Quenched free energy of a disordered Ising ladder

Ising spins ± sit on an infinite two-leg ladder. A step adds a rung, with weight u if its spins are equal or v if not, times x and y for equal spins along the first and second leg. Steps are independently of type A with (u, v) = (4, 1), B with (u, v) = (1, 4) or C with (u, v) = (1, 1), equally likely, and x = 2 and y = 4 throughout. Bound γ = lim ⟨ln Z⟩/N = −βf per step.

Bounds are rounded outwards (lower ones down, upper ones up), and the gaps between them come from the printed numbers.

The state is the last rung, parallel or opposite. From the old state (row) to the new (column), the transfer matrices are A = [36 6; 24 9], B = [9 24; 6 36] and C = [9 6; 6 9].

By Jensen, averaging Z itself bounds γ from above: (1/3)A + (1/3)B + (1/3)C = [18 12; 12 18] has the characteristic polynomial λ² − 36λ + 180 and top eigenvalue 30, so γ ≤ 3.4012. Multiplying each type's matrix by some c > 0 only adds ⟨ln c⟩ to γ, but can improve this annealed bound (Morita). Annealing shifts the types' frequencies to 5/12, 5/12 and 1/6, and c = (2, 2, 5) counters that. It gives [45 30; 30 45], with eigenvalue 75, and subtracting (1/3) ln 2 + (1/3) ln 2 + (1/3) ln 5 leaves γ ≤ 3.3190. Such weights on runs of 2 and 3 steps give 3.317770 and 3.3177422. From below, ln Z is convex in the entries' logarithms, so each entry may be replaced by its geometric mean: [14.2866 9.52441; 9.52441 14.2866] has eigenvalue 23.8110, and γ ≥ 3.1701.

End the product of matrices with the column e = (1, 1), which doesn't change γ. A step M after the k steps W multiplies Z by a weighted mean of the ratios of WMe's components to We's, whatever came earlier. So the mean logarithms of the least and greatest ratio bound γ.
k = 0: Ae = (42, 33): 33 to 42; Be = (33, 42): 33 to 42; Ce = (15, 15): 15. So (2/3) ln 33 + (1/3) ln 15 ≤ γ ≤ (2/3) ln 42 + (1/3) ln 15, or 3.233 ≤ γ ≤ 3.395.
k = 1: AAe = (1710, 1305): 435/11 to 285/7; ABe = (1440, 1170): 240/7 to 390/11; ACe = (630, 495): 15; BAe = (1170, 1440): 240/7 to 390/11; BBe = (1305, 1710): 435/11 to 285/7; BCe = (495, 630): 15; CAe = (576, 549): 183/5 to 192/5; CBe = (549, 576): 183/5 to 192/5; CCe = (225, 225): 15. So 3.305 ≤ γ ≤ 3.330.
k = 2: AAAe = (69390, 52785): 1173/29 to 771/19; AABe = (58860, 45090): 654/19 to 1002/29; AACe = (25650, 19575): 15; ABAe = (50760, 41040): 456/13 to 141/4; ABBe = (57240, 46710): 159/4 to 519/13; ABCe = (21600, 17550): 15; ACAe = (24030, 18765): 417/11 to 267/7; ACBe = (23220, 18360): 258/7 to 408/11; ACCe = (9450, 7425): 15; BAAe = (46710, 57240): 159/4 to 519/13; BABe = (41040, 50760): 456/13 to 141/4; BACe = (17550, 21600): 15; BBAe = (45090, 58860): 654/19 to 1002/29; BBBe = (52785, 69390): 1173/29 to 771/19; BBCe = (19575, 25650): 15; BCAe = (18360, 23220): 258/7 to 408/11; BCBe = (18765, 24030): 417/11 to 267/7; BCCe = (7425, 9450): 15; CAAe = (23220, 22005): 2445/61 to 645/16; CABe = (19980, 19170): 555/16 to 2130/61; CACe = (8640, 8235): 15; CBAe = (19170, 19980): 555/16 to 2130/61; CBBe = (22005, 23220): 2445/61 to 645/16; CBCe = (8235, 8640): 15; CCAe = (8478, 8397): 933/25 to 942/25; CCBe = (8397, 8478): 933/25 to 942/25; CCCe = (3375, 3375): 15. So 3.3158 ≤ γ ≤ 3.3197.

Gaps are relative to the plain annealed bound's excess over the last row's midpoint, 0.0835.
k | sequences | γ ≥ | γ ≤ | gap | time
2 | 27 | 3.3158 | 3.3197 | 4.7% | <0.01 s
3 | 81 | 3.31745 | 3.31803 | 0.69% | <0.01 s
4 | 243 | 3.317697 | 3.317786 | 0.11% | <0.01 s
5 | 729 | 3.317734 | 3.317749 | 0.018% | <0.01 s
6 | 2,187 | 3.3177404 | 3.3177426 | 0.0026% | 0.01 s
7 | 6,561 | 3.31774132 | 3.31774164 | 0.00038% | 0.04 s

The periodic chain ABC = [9720 11880; 7830 9720] grows at 3.2904 per step, below γ. Long pure stretches, with eigenvalues (45 + 3√145)/2, (45 + 3√145)/2 and 15, give 3.3712, above γ.